Moment hierarchy for the spin-1/2 XXZ model in a field on the diamond lattice, Δ = 1.5, h = 2

Spins 1/2 with Pauli matrices X, Y, Z sit on the infinite diamond lattice. Its 3D cell has two sites (A1, A2), and A2(1,0,0) is A2 shifted by (1,0,0) cells. Each cell's four bonds are equivalent, with J = 1: A1–A2, A1–A2(1,0,0), A1–A2(0,1,0), A1–A2(0,0,−1).
H = Σ J (XᵢXⱼ + YᵢYⱼ + Δ ZᵢZⱼ) − h Σ Zᵢ counts each bond once, with Δ = 1.5 and h = 2. Bound the ground-state energy per site, e.

Bounds and proved ranges are rounded outwards (lower ends down, upper ends up). Gaps and percentages come from the printed numbers.

Let t be the mean of ⟨XX + YY⟩ over the bonds, z that of ⟨ZZ⟩ over the bonds and m that of ⟨Z⟩ over the sites. Then e = 2t + 3z − 2m. Averaged over spin rotations about z, a bond has ⟨XX⟩ = ⟨YY⟩ = t/2. Squares give a first bound. Products are symmetrized, so that anticommuting strings cancel, and a string outside H is bounded by ±1.
Call A1 site 0 and A2, A2(1,0,0), A2(0,1,0), A2(0,0,−1) sites 1 to 4, with T₁ = X₀X₁+X₀X₂+X₀X₃+X₀X₄+Y₀Y₁+Y₀Y₂+Y₀Y₃+Y₀Y₄, T₂ = Z₀Z₁+Z₀Z₂+Z₀Z₃+Z₀Z₄ and T₃ = Z₀. For V = −4.31 − 0.47 T₁ − 0.65 T₂ + T₃,
  0 ≤ V² = 18.5761 + 4.0514 T₁ + 5.603 T₂ − 8.62 T₃ + 0.2209 T₁² + 0.611 T₁T₂ − 0.94 T₁T₃ + 0.4225 T₂² − 1.3 T₂T₃ + T₃².
On average T₁ = 4t, T₂ = 4z, T₃ = m, T₁² ≤ 32 − 8z, T₁T₂ = −4t, T₁T₃ = 0, T₂² ≤ 16, T₂T₃ = 4m and T₃² = 1, so 13.7616 t + 20.6448 z − 13.82 m ≥ −33.4049.
Multiplying by 0.1453 gives e ≥ −4.85374 + R, with the remainder R = 0.00044 t + 0.00032 z + 0.00805 m (rounded away from zero). Since t ≥ −2, z ≥ −1 and m ≥ −1, R ≥ −0.00925. So e ≥ −4.8630.

Any state bounds e from above. These repeat a unit along the given cell vectors, perhaps with commuting or disjoint gates on top, so that interval arithmetic can evaluate them on the infinite lattice.
optimized unit | repeated by | e ≤
two unentangled spins | (1,0,0) (0,1,0) (0,0,1) | −3 + 10⁻⁶
two spins with 4 commuting gates exp(−iθSᶻSᶻ), one a bond, in local axes | (1,0,0) (0,1,0) (0,0,1) | −3.4067
one 16-site cluster | (2,0,0) (1,0,2) (1,−2,0) | −3.2697
one 14-site cluster joined by three 4-site and one 2-site gate | (2,−1,0) (1,0,2) (0,2,1) | −3.4098

The matrix ⟨P†Q⟩ over any list of operators is positive semidefinite in every state. A ground state averaged over symmetries keeps its energy, so entries can be equated under translations and 48 point operations, and many vanish or coincide by spin symmetries and time reversal. Optimizing over the remaining entries, or moments, is a semidefinite program, whose dual certificate is verified in interval arithmetic. The list is centred on A1, with 1 included, and reach is the sum of an operator's sites' distances from the centre, in bonds. For example, with A1, A2, A2(1,0,0), A2(0,1,0) as sites 0 to 3, the matrix's real part includes
P \ Q | X₀ | X₁ | X₂ | iZ₀Y₂ | iZ₀Y₃
X₀ | 1 | (1/2)t | (1/2)t | (1/2)t | (1/2)t
X₁ | (1/2)t | 1 | ⟨X₁X₂⟩ | 0 | 0
X₂ | (1/2)t | ⟨X₁X₂⟩ | 1 | −z | 0
iZ₀Y₂ | (1/2)t | 0 | −z | 1 | ⟨X₁X₂⟩
iZ₀Y₃ | (1/2)t | 0 | 0 | ⟨X₁X₂⟩ | 1

rung | operators added (how many) | moments | e ≥ | relative gap to −3.4098 | uncertified t, z, m | seconds
1 | X, Y, Z to reach 1 (15); H's own bond strings to reach 1 (12) | 7 | −4.0431 | 19% | −0.85, −0.67, 0.16 | <0.1
2 | X, Y, Z to reach 3 (123); H's own bond strings to reach 3 (48) | 86 | −4.0431 | 19% | −0.85, −0.67, 0.16 | 0.2
3 | other Pauli strings on bonds to reach 1 (24) | 99 | −3.6288 | 6.4% | −0.66, −0.72, 0.07 | 0.2
4 | products of spins two steps apart to reach 2 (162) | 238 | −3.5488 | 4.1% | −0.60, −0.76, 0.04 | 0.7
5 | three-spin products to reach 2 (162) | 321 | −3.5095 | 2.9% | −0.55, −0.79, 0.01 | 2
6 | other Pauli strings on bonds to reach 3 (96); three-spin products to reach 3 (486) | 578 | −3.4689 | 1.7% | −0.49, −0.82, 0.01 | 11
Three-spin products live on connected triples.

Starting from rung 5's −3.5095, each group of operators is either dropped or extended by one shell, and the extensions' gains were used to choose rung 6:
operators | e ≥ if dropped | next reach (how many) | moments | e ≥ if extended
X, Y, Z | −3.5431 | 4 (249) | 607 | −3.4904
H's own bond strings | −3.5205 | 5 (156) | 586 | −3.5012
other Pauli strings on bonds | −3.5288 | 3 (96) | 397 | −3.4832
products of spins two steps apart | −3.5622 | not run | – | –
three-spin products | −3.5488 | 3 (486) | 564 | −3.4727
Dropping products of spins two steps apart costs most, 0.0527 or 53% of that rung's gap. Of the extensions that were run, that of three-spin products gains most, 0.0368 or 37% of that rung's gap. Adding other Pauli strings on bonds gained 0.4143 at first, but only 0.0193 of that is lost by dropping them now.

Rung 6 raises the −4.8630 worked out above to −3.4689, with a separate certificate that isn't printed. So −3.4689 ≤ e ≤ −3.4098, which is 0.4098 to 0.4689 below the unentangled state's −3. Diagonalizing 16 sites with periods (2,0,2) (1,−1,−1) (0,2,0) gives an uncertified −3.4685. Minimizing and maximizing a mean under rung 5 and e ≤ −3.4098 bounds it too.
symmetry-averaged mean | rung 6, uncertified | best trial state | proved range
t | −0.492 | −0.392 | −0.854 to −0.295
z | −0.825 | −0.875 | −0.939 to −0.513
m | 0.006 | 0.000 | −0.025 to 0.119
XX on A1–A1(1,0,0) (2 steps) | 0.053 | not run | −0.007 to 0.231
XX on A1–A2(1,1,0) (3 steps) | −0.050 | not run | −0.248 to 0.091
XX on A1–A2(−1,0,0) (3 steps) | −0.050 | not run | −0.259 to 0.115
XX on A1–A1(1,1,1) (4 steps) | 0.061 | not run | not run
XX on A1–A1(1,1,0) (4 steps) | 0.059 | not run | not run

At other values of h, rung 5 and a state with commuting gates, its repeating unit and angles chosen afresh for each row, give these bounds, beside the rung's uncertified means:
h | e ≥ | e ≤ | relative gap | t | z | m | XX on A1–A1(1,0,0)
0.5 | −3.4993 | −3.4067 | 2.7% | −0.53 | −0.81 | 0.002 | 0.06
1 | −3.5007 | −3.4067 | 2.8% | −0.53 | −0.81 | 0.004 | 0.06
1.5 | −3.5039 | −3.4067 | 2.9% | −0.54 | −0.81 | 0.01 | 0.07
2.5 | −3.5189 | −3.4067 | 3.3% | −0.58 | −0.77 | 0.02 | 0.08
3 | −3.5383 | −3.4067 | 3.9% | −0.65 | −0.69 | 0.06 | 0.12
4 | −3.6844 | −3.4067 | 8.2% | −0.84 | −0.37 | 0.23 | 0.24